How much do the electrons of Mo²⁴⁺ repel?

Mo²⁴⁺ (argon-like molybdenum) has 18 electrons and a fixed nucleus, with H = Σᵢ(−½∇ᵢ² − 42/rᵢ) + W (continuum, nonrelativistic, atomic units), where W sums 1/rᵢⱼ over 153 pairs. Bound ⟨W⟩ and ⟨Σ1/rᵢ⟩ in an exact ground state, of energy E.

Bounds are rounded outwards (lower ones down, upper ones up). The gap and percentages come from the printed numbers.

The Hartree–Fock determinant [Ne] 3s² 3p⁶ ¹S gives E ≤ −3613.2. So for any number t, a lower bound L on H + tW gives, in the ground state, t⟨W⟩ ≥ L − E ≥ L + 3613.2. Smearing the 18 electrons to Gaussians of width s lowers their repulsion, and their difference from a screening charge (charges q shaped like exp(−r²/a²)) has a positive Coulomb energy. Dropping that square gives Onsager's inequality W ≥ Σᵢu(rᵢ) − D, with u(r) = maxₛ[Σq erf(r/√(a² + s²))/r − 1/(√(2π)s)] and D = ΣΣqq′/√(π(a² + a′²)). That leaves independent electrons, whose lowest levels we add up. At t = 0, (q, a) = (1.9, 0.037), (6.7, 0.11), (9.3, 0.34) gives D ≤ 682.04 (the unrounded sum of self-energies near 38.9, 163, 101 and cross terms near 124, 58.3, 197). At a few radii, with one term for each Gaussian and the smeared electron's self-energy last, adding the terms as rounded:

r | best s | u(r) | screened charge 42 − ru
0.02 | 0.025 | 45 + 66 + 31 − 16 = 126 | 39.5
0.05 | 0.033 | 32.2 + 61.9 + 30.5 − 12.1 = 112.5 | 36.4
0.1 | 0.051 | 18.5 + 50.7 + 29.7 − 7.8 = 91.1 | 32.9
0.2 | 0.089 | 9.5 + 32.0 + 26.9 − 4.5 = 63.9 | 29.2
0.5 | 0.21 | 3.80 + 13.36 + 17.17 − 1.90 = 32.43 | 25.8
1 | 0.47 | 1.89 + 6.68 + 9.16 − 0.85 = 16.88 | 25.1

Lower bounds on the filled levels of −½∇² − 42/r + u are 1s² −763.21, 2s² −141.89, 2p⁶ −135.09, 3s² −50.36, 3p⁶ −47.82, so E ≥ −3008.38 − 682.04 ≥ −3690.5. That gap, 77.3 or 2.1% of the upper bound's size, gets divided by t, so t can't be small, while a large t distorts the atom.

The ground state's kinetic energy is |E| (virial theorem), so rescaling it gives the sharper 2|E| − t⟨W⟩ ≤ 2√(|E||L|). As |E| − √(|E||L|) grows with |E| here, 3613.2 may stand for |E|. The table shows both versions.

t | L | ⟨W⟩, plain | ⟨W⟩, rescaled
−1 | −4312.0 | ≤ 699 | ≤ 668
−0.95 | −4278.9 | ≤ 701 | ≤ 672
−0.7 | −4116.1 | ≤ 719 | ≤ 696
−0.5 | −3989.8 | ≤ 754 | ≤ 735
−0.2 | −3807.4 | ≤ 971 | ≤ 959
0.2 | −3577.4 | ≥ 179 | ≥ 179
0.5 | −3415.0 | ≥ 396 | ≥ 401
0.7 | −3311.9 | ≥ 430 | ≥ 439
1 | −3164.8 | ≥ 448 | ≥ 463
1.5 | −2942.5 | ≥ 447 | ≥ 470
2 | −2760.2 | ≥ 426 | ≥ 455

At t = −1, the repulsion is gone, and L = −42²(2/2 + 8/8 + 8/18). Hence ⟨W⟩ ≤ 2(3613.2 − √(3613.2 × 4312.0))/(−1) ≤ 668.

At t = 1.5, with u and D multiplied by 2.5, (q, a) = (2.1, 0.042), (7.1, 0.14), (8.4, 0.59) gives 2.5D ≤ 1232.46 (the unrounded sum of self-energies near 105, 359, 119 and cross terms near 288, 84.1, 277) and, per electron, the lower bounds 1s² −640.78, 2s² −60.85, 2p⁶ −48.40, 3s² −4.10, 3p⁶ −1.35, so H + tW ≥ −1709.96 − 1232.46 ≥ −2942.5. Hence ⟨W⟩ ≥ 2(3613.2 − √(3613.2 × 2942.5))/1.5 ≥ 470.

So 470 ≤ ⟨W⟩ ≤ 668, around the determinant's 641. The width is 31% of that value and 2.6 times the energy gap, and rescaling removed 21% of the plain interval. The virial theorem also gives 42⟨Σ1/rᵢ⟩ = ⟨W⟩ + 2|E|, so ⟨Σ1/rᵢ⟩ is between (470 + 7226.4)/42 ≥ 183.2 and (668 + 7381.0)/42 ≤ 191.7. The determinant has 2 × 41.49 + 2 × 9.46 + 6 × 9.42 + 2 × 3.68 + 6 × 3.60 ≈ 187.4, subshell by subshell. The ratio of repulsion to nuclear attraction, ⟨W⟩/(⟨W⟩ + 2|E|), lies between 0.059 and 0.085.